Bosons with three-body repulsion on the honeycomb bilayer at fixed chemical potential: moment bootstrap

Each site of the infinite honeycomb bilayer (one layer directly above the other) holds any number of bosons, n = b†b. A site has 3 in-plane bonds and 1 interlayer bond.
H = −Σ_in-plane (b_i†b_j + h.c.) − 2 Σ_interlayer (b_i†b_j + h.c.) + 5 Σ n_i(n_i − 1) + (5/6) Σ n_i(n_i − 1)(n_i − 2) − 3 Σ n_i.
Bound e, the lowest energy per site over all particle numbers.

Bounds and proved ranges are rounded outwards (lower ends down, upper ends up). Gaps come from the rounded bounds.

For a first lower bound, dropping (b_i − b_j)†(b_i − b_j) ≥ 0 from every bond leaves 5n(n − 1) + (5/6)n(n − 1)(n − 2) − 8n on each site. For n = 0, 1, 2, … this convex function starts 0, −8, −6, 11, so e ≥ −8.

Trial states give the upper bounds −4.864 from a mean-field product with ⟨n⟩ = 1.07 and |⟨b⟩| = 0.91; −4.985 from a product of clusters of 4 sites.

The bootstrap works with the moments of a large periodic lattice's ground state, which stays a ground state when averaged over the space group, complex conjugation and the global phase. Let 1 be a neighbour of site 0 across an in-plane bond and 2 be a neighbour across an interlayer bond, and average over the choices. Then
e = −3⟨n⟩ + 5⟨b†²b²⟩ + (5/6)⟨b†³b³⟩ − 3⟨b₀†b₁⟩ − 2⟨b₀†b₂⟩.
Minimizing this under constraints that the ground state obeys gives a lower bound. For any operators O, the matrix ⟨O†O′⟩ is positive (positivity), and ⟨[H, O]⟩ = 0 (stationarity). As no O can lower the energy, the matrix G(O, O′) = ½⟨O†[H, O′] + O′†[H, O]⟩ is positive too (stability). For example,
G(b, b) = 3⟨n⟩ − 10⟨b†²b²⟩ − (5/2)⟨b†³b³⟩ + 3⟨b₀†b₁⟩ + 2⟨b₀†b₂⟩
G(b†, b†) = −3 + 17⟨n⟩ + (35/2)⟨b†²b²⟩ + (5/2)⟨b†³b³⟩ − 3⟨b₀†b₁⟩ − 2⟨b₀†b₂⟩
G(n, n) = 3⟨b₀†b₁⟩ + 2⟨b₀†b₂⟩
G(b², b²) = −4⟨b†²b²⟩ − 25⟨b†³b³⟩ − 5⟨b†⁴b⁴⟩ + 6⟨b₀†²b₀b₁⟩ + 4⟨b₀†²b₀b₂⟩
G(b†b², b†b²) = −7⟨b†²b²⟩ − 37⟨b†³b³⟩ − (45/2)⟨b†⁴b⁴⟩ − (5/2)⟨b†⁵b⁵⟩ + 6⟨b₀†²b₀b₁⟩ + 4⟨b₀†²b₀b₂⟩ + 3⟨b₀†³b₀²b₁⟩ + 2⟨b₀†³b₀²b₂⟩
G(b†², b†²) = 8 + 166⟨n⟩ + 214⟨b†²b²⟩ + 65⟨b†³b³⟩ + 5⟨b†⁴b⁴⟩ − 12⟨b₀†b₁⟩ − 8⟨b₀†b₂⟩ − 6⟨b₀†²b₀b₁⟩ − 4⟨b₀†²b₀b₂⟩
G(b, b†b²) = −7⟨b†²b²⟩ − 15⟨b†³b³⟩ − (5/2)⟨b†⁴b⁴⟩ + 3⟨b₀†²b₀b₁⟩ + 2⟨b₀†²b₀b₂⟩

The first rung is positivity for the operators 1, b₀², b₀³, and b, b† and n on site 0 and its 4 neighbours. Later rungs add stationarity and stability, which grow with the moments in use, and these groups of operators with their adjoints (not counting any that the first rung has):
hops (8 operators): b_i†b_j, n_j on bonds at site 0
far (48 operators): b within three steps
two-step (30 operators): b_i†b_k for two-step paths that contain site 0
cubics (42 operators): b_i, n_i b_i, n_i b_j, b_i†b_j² on the hops' bonds
pairs (17 operators): b_i², b_i b_j there
quartics (25 operators): b_i†²b_i², b_i†²b_i b_j, n_i n_j there
integers: ⟨O†(n₀ − m)(n₀ − m − 1)O′⟩ is positive, for m = 0…3 and O of degree 2 or less
Each dual certificate is checked in interval arithmetic. Its residual is controlled by a priori bounds ⟨b†ᵏbᵏ⟩ ≤ 1.8, 1.5, 1.1, 1.1, … for k = 1, 2, …, which follow from G(bᵏ, bᵏ) ≥ 0.

Each row keeps the earlier constraints. Where there was a choice, the first column shows the gap that each candidate would leave, and the best was taken. Gaps to −4.985 are relative to the size of the best trial state's hopping energy, which is 4.18.
gap if added | added | moments | largest matrix | e ≥ | gap | seconds (other candidates excluded)
– | first rung | 11 | 6 | −8.451 | 83% | 0.02
– | stationarity and stability | 22 | 6 | −8.451 | 83% | 0.03
hops 27%, far 83%, two-step 46%, cubics 19%, pairs 83%, quartics 73%, integers 72% | cubics | 78 | 26 | −5.795 | 19% | 0.05
hops 11%, far 19%, two-step 13%, pairs 19%, quartics 14%, integers 19% | hops | 122 | 26 | −5.464 | 11% | 0.08
far 10%, two-step 9.7%, pairs 11%, quartics 11%, integers 11% | two-step | 153 | 44 | −5.391 | 9.7% | 0.1
far 7.7%, pairs 9.6%, quartics 8.4%, integers 9.6% | far | 241 | 50 | −5.308 | 7.7% | 0.3
pairs 7.7%, quartics 6.7%, integers 7.7% | quartics | 492 | 69 | −5.265 | 6.7% | 0.7
pairs 6.6%, integers 6.6% | integers | 505 | 69 | −5.260 | 6.6% | 0.9
– | pairs | 512 | 69 | −5.254 | 6.4% | 1
The last rung has 28 stationarity equations. Its gap is 8.6% without two-step, 8.6% without hops, 8.1% without cubics, 7.9% without far, 7.7% without stability, 7.7% without quartics, 6.6% without integers, 6.6% without pairs and 6.5% without stationarity.

Some optimal moments of the first and last rungs follow. They are uncertified, and quantities at an optimum use their unrounded values. Extremizing a moment on the last rung, with the energy held below the best trial state's, proves a range for it. A dash marks a first-rung moment that isn't in e.
moment | first rung | last rung | proved range
⟨n⟩ | 1.30 | 1.10 | 0.89 to 1.26
⟨b†²b²⟩ | 0.39 | 0.47 | 0.20 to 0.72
⟨b₀†b₁⟩ | 1.30 | 0.84 | 0.59 to 0.99
⟨b₀†b₂⟩ | 1.30 | 0.90 | 0.65 to 1.06
⟨n₀n₁⟩ | – | 1.16 | 0.72 to 1.54
⟨b†³b³⟩ | 0.00 | 0.06 | 0.002 to 0.20
The bounds leave open whether the density is exactly 1. In all, −5.254 ≤ e ≤ −4.985. Fitted to the last rung's moments, the operator A ≈ b₀ + 0.69n₀b₀ − 0.31 Σ_in-plane b_j − 0.66 Σ_interlayer b_j + 0.13n₀ Σ_in-plane b_j + 0.059n₀ Σ_interlayer b_j − 0.015 Σ_in-plane n_j b_j − 0.44 Σ_interlayer n_j b_j has ⟨A†A⟩ = 0.011 before rounding, against 1.1 for its first term alone, so its square is a nearly tight constraint.

With stationarity, stability, cubics, hops and two-step added, at other chemical potentials:
coefficient of Σ n | e ≥ | trial state's e | ⟨n⟩
2 | −1.07 | −0.86 | 0.34 to 0.79
−1/2 | −2.90 | −2.58 | 0.60 to 1.09
−11/2 | −8.47 | −7.96 | 1.04 to 1.58
−8 | −12.08 | −11.48 | 1.23 to 1.79